Charge transfer with six strictly correlated electrons on 11 sites of a square lattice

A finite lattice model has six electrons, at most one per site. The sites are A (0,0), B (0,1), C (1,1), D (4,0), E (5,0), F (4,1), G (5,1), H (4,2), J (5,2), K (6,2), L (7,2):

  A       D E
  B C     F G
          H J K L

The Coulomb pair energy 36/r is rounded to w = 36, 25, 18, 16, 13, 12, 11, 10, 9, 9, 8, 7, 7, 7, 6, 6, 5, 5 at squared distances r² = 1, 2, 4, 5, 8, 9, 10, 13, 16, 17, 20, 25, 26, 29, 37, 40, 50, 53. For 0 ≤ x ≤ 0.8 the mean occupations are ρ = A 0.9, B 0.9, C 1 − x, D 0.5, E 0.4, F 0.5, G 0.4, H 0.5, J 0.4, K 0.2 + x, L 0.3. A plan is a mixture of configurations (lists of occupied sites) with these means, and V(x) is the least mean repulsion of any plan.

The pair energies are
   B  C  D  E  F  G  H  J  K  L
A 36 25  9  7  9  7  8  7  6  5
B    36  9  7  9  7  9  7  6  5
C       11  9 12  9 11  9  7  6
D          36 36 25 18 16 13 10
E             25 36 16 18 16 13
F                36 36 25 16 11
G                   25 36 25 16
H                      36 18 12
J                         36 18
K                            36

Lower bounds. For a potential u on the sites, let c be the least of repulsion minus summed u over the 462 configurations. Averaging over a plan gives V(x) ≥ c + Σ u_i ρ_i(x), a line of slope u_K − u_C. Each u below is optimal at the stated x, and a configuration that attains c is in brackets.
1. At x = 0, u = (36, 48, 44, 35, 21, 54, 41, 36, 33, 18, 0) has c = 240 − 235 = 5 (ABCDFK) and Σuρ = 223.7 − 26x, so V ≥ 228.7 − 26x.
2. At x = 0.8, u = (9, 21, 16, 2, 0, 18, 23, 9, 25, 30, 2) has c = 246 − 119 = 127 (ABCFJK) and Σuρ = 83.3 + 14x, so V ≥ 210.3 + 14x.
3. Lines 1 and 2 cross at x = 0.46, where u = (31, 43, 39, 26, 21, 46, 38, 37, 41, 26, 0) has c = 222 − 202 = 20 (ABCDHK) and Σuρ = 205.3 − 13x, so V ≥ 225.3 − 13x.
4. Lines 1 and 3 cross at x ≈ 0.26, where u = (31, 43, 39, 26, 21, 40, 38, 31, 35, 20, 0) has c = 222 − 190 = 32 (ABCDHK) and Σuρ = 195.7 − 19x, so V ≥ 227.7 − 19x.
5. Lines 2 and 3 cross at x ≈ 0.56, where u = (15, 27, 23, 12, 7, 30, 22, 21, 27, 28, 0) has c = 222 − 126 = 96 (ABCDHK) and Σuρ = 120.3 + 5x, so V ≥ 216.3 + 5x.
6. Lines 1 and 4 cross at x ≈ 0.14, where u = (34, 46, 42, 28, 21, 45, 41, 34, 35, 20, 0) has c = 222 − 204 = 18 (ABCDHK) and Σuρ = 210.3 − 22x, so V ≥ 228.3 − 22x.
7. Lines 2 and 5 cross at x ≈ 0.67, where u = (12, 24, 20, 6, 4, 27, 22, 18, 24, 28, 0) has c = 226 − 115 = 111 (ABCEFK) and Σuρ = 103.5 + 8x, so V ≥ 214.5 + 8x.

Upper bounds. At both ends, and wherever the highest line changes, a plan attains it:
x = 0: 0.3 ABCEFJ + 0.2 ABCDGH + 0.1 ABCDHK + 0.1 ABCEFK + 0.1 ABCFJL + 0.1 ACDGHL + 0.1 BCDGHL costs 0.3·241 + 0.2·245 + 0.1·222 + 0.1·226 + 0.1·220 + 0.1·197 + 0.1·209 = 228.7.
Lines 1 and 6, x = 0.4/4 = 0.1: 0.4 ABCEFJ + 0.2 ABCDHK + 0.1 ABCFGK + 0.1 ABDGHL + 0.1 ACDGHL + 0.1 BCDGHL costs 0.4·241 + 0.2·222 + 0.1·246 + 0.1·201 + 0.1·197 + 0.1·209 = 226.1.
Lines 6 and 4, x = 0.6/3 = 0.2: 0.3 ABCEFJ + 0.2 ABDGHK + 0.1 ABCDHK + 0.1 ABCEFK + 0.1 ABCFJL + 0.1 ACDGHL + 0.1 BCDGHL costs 0.3·241 + 0.2·221 + 0.1·222 + 0.1·226 + 0.1·220 + 0.1·197 + 0.1·209 = 223.9.
Lines 4 and 3, x = 2.4/6 = 0.4: 0.3 ABDGHK + 0.1 ABCDHK + 0.1 ABCEFJ + 0.1 ABCEFK + 0.1 ABCFJL + 0.1 ABEFJL + 0.1 ACDGHK + 0.1 BCEFJL costs 0.3·221 + 0.1·222 + 0.1·241 + 0.1·226 + 0.1·220 + 0.1·202 + 0.1·217 + 0.1·210 = 220.1.
Lines 3 and 5, x = 9/18 = 0.5: 0.3 ABDGHK + 0.2 ABEFJL + 0.1 ABCDHK + 0.1 ABCEFK + 0.1 ABCFJK + 0.1 ACDGHK + 0.1 BCEFJL costs 0.3·221 + 0.2·202 + 0.1·222 + 0.1·226 + 0.1·246 + 0.1·217 + 0.1·210 = 218.8.
Lines 5 and 7, x = 1.8/3 = 0.6: 0.4 ABDGHK + 0.1 ABCEFK + 0.1 ABCFJK + 0.1 ABEFJK + 0.1 ABEFJL + 0.1 ACDHKL + 0.1 BCEFJL costs 0.4·221 + 0.1·226 + 0.1·246 + 0.1·230 + 0.1·202 + 0.1·195 + 0.1·210 = 219.3.
Lines 7 and 2, x = 4.2/6 = 0.7: 0.4 ABDGHK + 0.2 ABEFJK + 0.1 ABCFJK + 0.1 ABEFJL + 0.1 ACDHKL + 0.1 BCEFKL costs 0.4·221 + 0.2·230 + 0.1·246 + 0.1·202 + 0.1·195 + 0.1·214 = 220.1.
x = 0.8: 0.35 ABDGHK + 0.35 ABEFJK + 0.1 ACDHKL + 0.05 ABEFKL + 0.05 ABFJKL + 0.05 BCDHKL + 0.05 BCFGKL costs 0.35·221 + 0.35·230 + 0.1·195 + 0.05·207 + 0.05·232 + 0.05·207 + 0.05·237 = 221.5.
Mixing neighbouring plans attains it in between, so V is exact throughout. Its greatest sag below its end-to-end chord is 5.4, and relative to that the largest gap was 48% with 2 lines, 19% with 3 or 4 and 3.7% with 5 or 6.

At a kink two potentials are optimal, so their difference stops a combination of counts n from fluctuating:
x | slope | in every optimal plan
0.1 | −26 → −22 | 4n(JK) + 2n(EGL) − 5n(D) − 7n(F) = −1
0.2 | −22 → −19 | 3n(EJKL) + n(D) − 2n(F) = 4, and also n(ABCG) = 3
0.4 | −19 → −13 | n(FHJK) = 2
0.5 | −13 → 5 | 9n(K) + 8n(L) + n(DEJ) = 10, and also n(KL) = 1
0.6 | 5 → 8 | n(GKL) − n(D) = 1
0.7 | 8 → 14 | 6n(KL) + 5n(GJ) + n(AB) − 5n(FH) = 8, and also n(ABKL) = 3
For any bias b between −13 and 5, V(x) − bx is least at x = 0.5.